A sum of squares for the transverse-field Ising model on a hexagon

Each site has a spin ½ with Pauli matrices X, Y, Z, and a string is a product of these. Enclose the lowest eigenvalue E₀ of
  (a) H = −2Z₁Z₂ − 2Z₁Z₆ − 2Z₂Z₃ − 2Z₃Z₄ − 2Z₄Z₅ − 2Z₅Z₆ − X₁ − X₂ − X₃ − X₄ − X₅ − X₆
  (b) H = 4Z₁Z₂ + 4Z₁Z₆ + Z₂Z₃ + 4Z₃Z₄ + 4Z₄Z₅ + Z₅Z₆ − X₁ − X₂ − X₃ − X₄ − X₅ − X₆

Bounds are rounded outwards (lower ones down, upper ones up). Unless stated otherwise, percentages come from the rounded numbers as printed.

(a) Giving each term its own lowest eigenvalue, E₀ ≥ −18. The aim is to write the energy as a constant plus squares A†A, whose means cannot be negative. H is unchanged by the site permutations (1 2 3 4 5 6) and (1 3)(4 6). Average the ground state over the group that these generate, and write ≃ between operators that then have equal means. Then H ≃ −12Z₁Z₂ − 6X₁. In A†A, two strings with real coefficients leave a cross term only if they commute, and a relative factor i reverses that. Take
  A₁ = 6 − 7Z₁Z₂ − 2X₁ + 2iZ₁Y₂ − 2iZ₁Y₆ + 2iZ₅Y₆ + Z₁Z₃
    A₁†A₁ = 102 − 84Z₁Z₂ − 24X₁ + 12Z₁Z₃ − 28X₂ − 14Z₂Z₃ − 8Y₁Y₂ + 8Y₁Y₆ − 8Y₂Y₆ + 8Z₁Y₂Z₅Y₆ − 8Z₁Z₅ ≃ 102 − 98Z₁Z₂ − 52X₁ + 4Z₁Z₃ − 8Y₁Y₃ + 8Y₁Z₂Y₃Z₄
  A₂ = Z₃Z₄ − 2X₄ + iZ₁Y₂ − iY₂Z₃ − 2iZ₃Y₄
    A₂†A₂ = 11 − 4X₄ − 8Z₃Z₄ − 2Z₁Z₃ − 4Z₁Y₂Z₃Y₄ + 4Y₂Y₄ ≃ 11 − 4X₁ − 8Z₁Z₂ − 2Z₁Z₃ − 4Y₁Z₂Y₃Z₄ + 4Y₁Y₃
Let W = A₁†A₁ + 2A₂†A₂, and compare it with the energy term by term:
operator | coefficient in W | in 10H
Z₁Z₂ | −98 + 2·(−8) = −114 | −120
X₁ | −52 + 2·(−4) = −60 | −60
Z₁Z₃ | 4 + 2·(−2) = 0 | 0
Y₁Y₃ | −8 + 2·4 = 0 | 0
Y₁Z₂Y₃Z₄ | 8 + 2·(−4) = 0 | 0
1 | 102 + 2·11 = 124 | 0
So 10H ≃ W − 124 − 6Z₁Z₂. As ⟨W⟩ ≥ 0 and no string's mean exceeds 1 in size, E₀ ≥ (−124 − 6)/10 = −13.

For an upper bound, take these blocks side by side (unnormalized, with Z = 1 on ↑):
  |↑↓⟩ + |↓↑⟩ + 7|↓↓⟩ on sites 1 and 6, with ⟨X₁⟩ = ⟨X₆⟩ = 14/51, ⟨Z₁⟩ = ⟨Z₆⟩ = −49/51, ⟨Z₁Z₆⟩ = 47/51
  |↑↓⟩ + |↓↑⟩ + 7|↓↓⟩ on sites 2 and 3, with ⟨X₂⟩ = ⟨X₃⟩ = 14/51, ⟨Z₂⟩ = ⟨Z₃⟩ = −49/51, ⟨Z₂Z₃⟩ = 47/51
  |↑↓⟩ + |↓↑⟩ + 7|↓↓⟩ on sites 4 and 5, with ⟨X₄⟩ = ⟨X₅⟩ = 14/51, ⟨Z₄⟩ = ⟨Z₅⟩ = −49/51, ⟨Z₄Z₅⟩ = 47/51
A term's mean is the product of its parts' means in the blocks. This gives ⟨H⟩ = −2·(−49/51)·(−49/51) − 2·(47/51) − 2·(47/51) − 2·(−49/51)·(−49/51) − 2·(47/51) − 2·(−49/51)·(−49/51) − 14/51 − 14/51 − 14/51 − 14/51 − 14/51 − 14/51 ≤ −12.7151.

Hence −13 ≤ E₀ ≤ −12.7151, a gap of 2.2% of the trial energy's depth below the spectrum's mean (at 0). Numerically (uncertified) E₀ ≈ −12.7694, so the lower bound has 81% of the slack. Of the unrounded lower bound's slack in the ground state, in shares rounded to add up, the squares in turn hold 30%, 52%, and the leftover terms 18%.

(b) Term by term, E₀ ≥ −24. H is unchanged by the site permutations (2 6)(3 5) and (1 4)(2 3)(5 6). Average the ground state over the group that these generate, and write ≃ between operators that then have equal means. Then H ≃ 16Z₁Z₂ + 2Z₂Z₃ − 2X₁ − 4X₂. Take
  A₁ = X₄ − 4X₅ + 4iY₅Z₆
    A₁†A₁ = 33 − 8X₄X₅ + 32Z₅Z₆ ≃ 33 − 8X₁X₂ + 32Z₂Z₃
  A₂ = 8 + 8Z₄Z₅ − iY₄Z₅ − 2iZ₄Y₅
    A₂†A₂ = 133 + 128Z₄Z₅ − 16X₄ − 32X₅ + 4X₄X₅ ≃ 133 + 128Z₁Z₂ − 16X₁ − 32X₂ + 4X₁X₂
Let W = A₁†A₁ + 2A₂†A₂:
operator | in W | in 16H
Z₁Z₂ | 2·128 = 256 | 256
Z₂Z₃ | 32 | 32
X₁ | 2·(−16) = −32 | −32
X₂ | 2·(−32) = −64 | −64
X₁X₂ | −8 + 2·4 = 0 | 0
1 | 33 + 2·133 = 299 | 0
So 16H ≃ W − 299. As ⟨W⟩ ≥ 0, E₀ ≥ −299/16 = −18.6875.

For an upper bound, take these blocks side by side:
  7|↓↑↑⟩ + |↓↑↓⟩ + |↓↓↑⟩ on sites 1, 2 and 6, with ⟨X₁⟩ = 0, ⟨X₂⟩ = ⟨X₆⟩ = 14/51, ⟨Z₂⟩ = ⟨Z₆⟩ = 49/51, ⟨Z₁Z₂⟩ = ⟨Z₁Z₆⟩ = −49/51
  |↑↑↓⟩ + |↓↑↑⟩ + 7|↓↑↓⟩ on sites 3, 4 and 5, with ⟨X₃⟩ = ⟨X₅⟩ = 14/51, ⟨Z₃⟩ = ⟨Z₅⟩ = ⟨Z₃Z₄⟩ = ⟨Z₄Z₅⟩ = −49/51, ⟨X₄⟩ = 0
This gives ⟨H⟩ = 4·(−49/51) + 4·(−49/51) + (49/51)·(−49/51) + 4·(−49/51) + 4·(−49/51) + (−49/51)·(49/51) − 14/51 − 14/51 − 14/51 − 14/51 ≤ −18.3168.

Hence −18.6875 ≤ E₀ ≤ −18.3168, a gap of 2.0% of the trial energy's depth below the spectrum's mean (at 0). Numerically E₀ ≈ −18.5302, so the upper bound has 58% of the slack. The squares hold 75%, 25%.